A Delsarte–Yudin test of the axes through an eigenspace embedding of the Taylor graph of the Higman–Sims group as a ground state of 1/r on ℝP²¹

N = 176 undirected axes in ℝ²² act as classical particles. Two at an angle θ have the distance r = sin θ. The energy E sums 1/r over all 15400 pairs, and E₀ is its minimum. The candidate is the axes through the vertices of the Taylor graph of the Higman–Sims group, which is distance-regular with intersection array {175, 72, 1; 1, 72, 175}, projected on the eigenspace 35 of its adjacency matrix and normalized.

Bounds are rounded outwards (lower ones down, upper ones up).

A vertex has 175, 175, 1 others at graph distances 1, 2, 3. The eigenvalue equation for the inner products t_i at distance i reads 175t₁ = 35, 1 + 102t₁ + 72t₂ = 35t₁, 72t₁ + 102t₂ + t₃ = 35t₂, so they are 1/5, −1/5, −1. Their squares sum to 16 over all vertices, which confirms the dimension 352/16 = 22. Opposite points share an axis, so the counts at ± each inner product are added and halved.

With t = cos²θ, a pair has f(t) = 1/(1 − t)^(1/2). The zonal polynomials of ℝP²¹ are P₁ = (22t − 1)/21, P₂ = (208t² − 48t + 1)/161, P₃ = (1456t³ − 728t² + 78t − 1)/805, … Decimals are calculated from unrounded values, and then rounded.
t | partners n | f | P₁ | P₂ | P₃
1/25 | 175 | 1.02062073 | −1/175 | −367/100625 | 0.0013023
So E/N = ½ Σ n f = 89.304314. The candidate's structure factors S_k = 1 + Σ n P_k are S₁ = 0, S₂ = 208/575, S₃ = 88256/71875, so it's a 1-design. Any configuration's S_k are sums of squares, and for h = Σ c_k P_k,
2E/N = 176c₀ − h(1) + Σ n (f − h) + Σ_(k≥1) c_k S_k.
A bound needs h ≤ f and c₁, c₂, … ≥ 0.

Equality needs h to touch f at the candidate's value of t, tangentially. That takes degree 1, which the design's strength covers. At t = 1/25, f = 1.02062073 and f′ = 0.531573295, so the tangent is h = 1.02352022 + 0.507410872 P₁. The slack f − h = (t − 1/25)² f⁽²⁾(ξ)/2 is nonnegative, like every derivative of f.

Hence E₀/N ≥ (176c₀ − h(1))/2 ≈ (176 × 1.02352022 − 1.53093109)/2. Both slack sums vanish exactly on the candidate, so it is a ground state, and 89.304313 ≤ E₀/N ≤ 89.304314. Newton's products have no negative coefficient on P₁, P₂, …, so the proof works for every f with nonnegative derivatives: the candidate is universally optimal in Cohn and Kumar's sense.